Gap of an Ising-like XXZ ferromagnet on the breathing kagome lattice

Spins ½ sit on the breathing kagome lattice (each site has 2 up-triangle bonds and 2 down-triangle bonds). H sums a term h over the bonds: P + (2/3)Q on up-triangle bonds and (1/2)P + (1/3)Q on down-triangle bonds, where P projects on |↑↑⟩ − |↓↓⟩ and Q on the singlet. Bound the least nonzero level Δ in the limit of large tori.

All bounds are rounded outwards (lower ones down, upper ones up). The percentage width comes from the printed bounds.

In Pauli matrices, h = 5/12 − (5/12)XX′ + (1/12)YY′ + (1/12)ZZ′ on up-triangle bonds and h = 5/24 − (5/24)XX′ + (1/24)YY′ + (1/24)ZZ′ on down-triangle bonds. The two uniform products of |↑⟩ ± |↓⟩ have zero energy, and overlap by 0 per site.

Upper bounds. Call one ground state's spin 0 and the orthogonal spin 1. Then h on up-triangle bonds gives 01 the energy 5/6, with amplitude 1/6 for 01 ↔ 10; h on down-triangle bonds gives 01 the energy 5/12, with amplitude 1/12 for 01 ↔ 10. Waves of a few flips become orthogonal to both ground states on large tori. One flip spread evenly over all sites costs 2 × 1 + 2 × 1/2 = 3. The best one-flip Bloch wave found gives Δ ≤ 2.26.

Lower bounds come from H² ≥ γH. In H², products of disjoint bonds are ≥ 0, and adjacent ones obey {h,h′} ≥ −c(h + h′), with c set by the worse parity sector of three spins:
down-triangle then down-triangle, on ↑↑↑, ↓↓↑, ↓↑↓, ↑↓↓: h + h′ = [[6,−3,0,−3], [−3,5,−2,0], [0,−2,4,−2], [−3,0,−2,5]]/12, {h,h′} = [[18,−15,12,−15], [−15,12,−10,13], [12,−10,8,−10], [−15,13,−10,12]]/144, c = 1/60
down-triangle then up-triangle, on ↑↑↑, ↓↓↑, ↓↑↓, ↑↓↓: h + h′ = [[9,−3,0,−6], [−3,7,−4,0], [0,−4,6,−2], [−6,0,−2,8]]/12, {h,h′} = [[18,−15,12,−15], [−15,12,−10,13], [12,−10,8,−10], [−15,13,−10,12]]/72, c = (−16 + 3√34)/60 ≤ 0.025
up-triangle then up-triangle, on ↑↑↑, ↓↓↑, ↓↑↓, ↑↓↓: h + h′ = [[6,−3,0,−3], [−3,5,−2,0], [0,−2,4,−2], [−3,0,−2,5]]/6, {h,h′} = [[18,−15,12,−15], [−15,12,−10,13], [12,−10,8,−10], [−15,13,−10,12]]/36, c = 1/30
Also (2/3)h ≤ h² ≤ h on up-triangle bonds and (1/3)h ≤ h² ≤ (1/2)h on down-triangle bonds. So the weakest bonds, the down-triangle ones, are left with γ = 1/3 − 4 × 0.025 − 2 × 1/60, and Δ ≥ 1/5.

Knabe's argument squares the star of bonds at each site, which counts each adjacent pair once and each h² twice. The star of 4 has gap ≥ 0.409 (a root of 72x³ − 270x² + 245x − 60). Then the weakest bonds, the up-triangle ones, are left with γ = 0.409 + 0.409 − 1 ≈ −0.18, which proves nothing.
The triangles of bonds have gap 3/2 or 3/4. Square each instead, correct the count of h², and pay c for the adjacent pairs left over. Then the weakest bonds, the down-triangle ones, are left with γ = 1 × 3/4 − 4 × 0.025, and Δ ≥ 13/20.

A semidefinite program instead splits H² − γH, sharing out its nearby products and each P and Q among clusters so that every cluster's operator is ≥ 0:
clusters added | shapes so far | unknown weights | Δ ≥ | seconds
three connected sites | 3 | 8 | 0.762 | 0.05
a site with its neighbours and all their mutual bonds | 4 | 24 | 0.816 | 0.06
loops of 3 and 6 sites | 5 | 32 | 1.22 | 0.1
all connected sets of 4 | 11 | 76 | 1.23 | 0.2
all connected sets of 5 | 24 | 264 | 1.90 | 0.5
two loops with a common bond, up to 7 sites | 26 | 316 | 2.06 | 1
Without the products of disjoint bonds, the last row would give 0.806.

So 2.06 ≤ Δ ≤ 2.26, a width of 8.8% of the upper bound.